Temple's bound by hand for the lowest Pᵉ level of charges −1, −1, +3 with masses 8, 1, 32

Particles 1, 2 and 3 have charges −1, −1, +3 and masses 8, 1, 32, and move in continuous space. With ħ = 1,
H = p₁²/16 + p₂²/2 + p₃²/64 − 3/r₁ − 3/r₂ + 1/r₁₂,
where r₁ and r₂ are measured from particle 3 and p₃ = −p₁ − p₂.
The Pᵉ sector has L = 1 and even parity. It has no s orbitals, so its continuum starts at E∞ = −7.2, the 2p energy of the pair (1, 3), whose reduced mass is 6.4. Enclose its lowest level E₁ with a single exponential, relative to the binding energy B = E∞ − E₁.

Bounds are rounded outwards (lower ones down, upper ones up). Gaps and the final percentages come from the printed numbers.

Removing the recoil. Particle 3's kinetic energy and a share of particle 1's attraction form a hydrogenic problem, with no s wave in this sector, so p₃²/64 − 0.6/r₁ ≥ −32 × 0.6²/8. That leaves an atom with a fixed centre:
H ≥ H′ = p₁²/16 + p₂²/2 − 2.4/r₁ − 3/r₂ + 1/r₁₂ − 1.44

The next level. Removing the positive term 1/r₁₂ lowers the first levels to −8.325 (2p2p), −7.7 (2p3p), −7.48125 (2p4p) and −7.38 (2p5p). On 2p2p, 2p3p and 2p4p, r₁₂ has the matrix D ≈ [1.6907, −0.58401, −0.24350; −0.58401, 4.1774, −1.2505; −0.24350, −1.2505, 7.6727], and by Cauchy–Schwarz 1/r₁₂ is at least the operator that is D⁻¹ on them and 0 elsewhere (Bazley's projection). Adding D⁻¹ to their energies gives [−7.69412, 0.09902, 0.03616; 0.09902, −7.43280, 0.04669; 0.03616, 0.04669, −7.34216], with eigenvalues −7.7284, −7.4332 and −7.3075. 2p5p and the higher states stay put, so, rounding down, E₂ ≥ −7.434. With no level in between, (H − E₁)(H + 7.434) ≥ 0, which is Temple's E₁ ≥ ⟨H⟩ − σ²/(−7.434 − ⟨H⟩) for a state with ⟨H⟩ < −7.434 and variance σ².

An uncorrelated function. Take φ = A exp(−9.6r₁ − 0.9r₂), with wⱼ = xⱼ + iyⱼ, A = w₁z₂ − z₁w₂ and θᵢ the angle at particle i:
Hφ/φ ≈ −7.617656 − 1.14375/r₂ + 1/r₁₂ − 0.27 cos θ₃.
Here ⟨1/r₂⟩ = 0.45, ⟨1/r₁₂⟩ ≈ 0.44620 and ⟨cos θ₃⟩ = 0, so ⟨H⟩ ≈ −7.617656 − 0.514688 + 0.446200 = −7.686144, which rounds up to −7.6861. Also ⟨1/r₁₂²⟩ ≈ 0.26358, ⟨1/r₂²⟩ = 0.27, ⟨1/(r₂r₁₂)⟩ ≈ 0.26451, ⟨cos² θ₃⟩ = 0.2 and ⟨cos θ₃/r₁₂⟩ ≈ 0.013274. The covariances of 1/r₂, 1/r₁₂ and cos θ₃ are
[0.06750, 0.06372, 0; 0.06372, 0.06449, 0.01327; 0, 0.01327, 0.2000].
Weighted by the coefficients in Hφ/φ, the diagonal gives 0.088301 + 0.064490 + 0.014580 and the cross terms −0.152925, so σ² ≈ 0.01445. Subtracting 0.01445/0.2521 gives −7.7435 ≤ E₁ ≤ −7.6861.

A correlated function. Take φ = A exp(−9.6r₁ − 0.8r₂ − 0.1r₁₂):
Hφ/φ = −7.535625 − 1.35/r₂ + 1.225/r₁₂ − 0.12 cos θ₁ − 0.08 cos θ₂ − 0.24 cos θ₃.
Here ⟨1/r₂⟩ ≈ 0.4495779, ⟨1/r₁₂⟩ ≈ 0.4466231, ⟨cos θ₁⟩ ≈ 0.08262981, ⟨cos θ₂⟩ ≈ 0.9915577 and ⟨cos θ₃⟩ ≈ 0.01032873, so ⟨H⟩ ≈ −7.5356250 − 0.6069302 + 0.5471133 − 0.0099156 − 0.0793246 − 0.0024789 = −7.687161, which rounds up to −7.68716. The covariances of 1/r₂, 1/r₁₂, cos θ₁, cos θ₂ and cos θ₃ are
[0.067158, 0.063723, 0.013276, −0.0032267, −3.3611e-5; 0.063723, 0.064820, −2.6111e-4, −0.0031334, 0.013276; 0.013276, −2.6111e-4, 0.19912, −6.5278e-4, −0.19669; −0.0032267, −0.0031334, −6.5278e-4, 4.1512e-4, −6.7222e-4; −3.3611e-5, 0.013276, −0.19669, −6.7222e-4, 0.20013].
Weighted by the coefficients in Hφ/φ, the diagonal gives 0.122395 + 0.097271 + 0.002867 + 0.000003 + 0.011527 and the cross terms −0.225664, so σ² ≈ 0.00840. Subtracting 0.00840/0.25316 gives −7.7204 ≤ E₁ ≤ −7.68716.

For scale, a separate calculation with 111 Hylleraas terms gives −7.6914665 ≤ E₁ ≤ −7.6914652, whose upper end gives B ≈ 0.491. These are several choices of exp(−αr₁ − βr₂ + γr₁₂), some tuned on a coarse grid:
choice | α, β, γ | E₁ ≤ | σ² | E₁ ≥ | gap/B
hydrogenic | 9.6, 16/11, 0 | −7.5789 | 0.169 | −8.75 | 2.4
tuned for ⟨H⟩ at γ = 0 | 9.6, 1, 0 | −7.6895 | 0.01457 | −7.7466 | 0.12
tuned for Temple at γ = 0 | 9.6, 0.9, 0 | −7.6861 | 0.01445 | −7.7435 | 0.12
tuned for ⟨H⟩ | 9.6, 0.9, −0.1 | −7.6907 | 0.00801 | −7.7220 | 0.064
tuned for Temple | 9.6, 0.8, −0.1 | −7.68716 | 0.00840 | −7.7204 | 0.068
exact cusps | 9.6, 16/11, 4/9 | −7.6624 | 0.1836 | −8.467 | 1.6

One more term, ψ = (1 + t f) A exp(−9.6r₁ − 0.8r₂ − 0.1r₁₂), with t chosen for the lower bound:
f | t | E₁ ≤ | σ² | E₁ ≥ | gap/B
r₁₂² | −0.0046 | −7.6890 | 0.007654 | −7.7191 | 0.061
r₁r₂ cos θ₃ | 0.013 | −7.6872 | 0.007624 | −7.7174 | 0.062
r₂² | 0.04 | −7.65785 | 0.01282 | −7.7152 | 0.12
The table leaves out f = r₁₂, (r₁ − r₂)², r₁r₂, r₁, r₂ and (r₁₂ − r₂), each of which removes under 3% of the lower bound's error. For f = r₂², in Lehmann's form, E₁ ≥ −7.434 + ‖(H + 7.434)ψ‖²/⟨ψ|H + 7.434|ψ⟩ ≈ −7.434 − (0.072491 + 1.1223t + 5.2192t²)/(0.25316 + 4.2282t + 15.595t²), which at t = 0.04 is at least −7.7152.

Measured from −7.6914652, that function's upper bound is 6.8% of B higher and its lower bound 4.8% lower, against 130% without repulsion. Bazley's small matrix itself gives E₁ ≥ −7.729, which is 7.6% lower.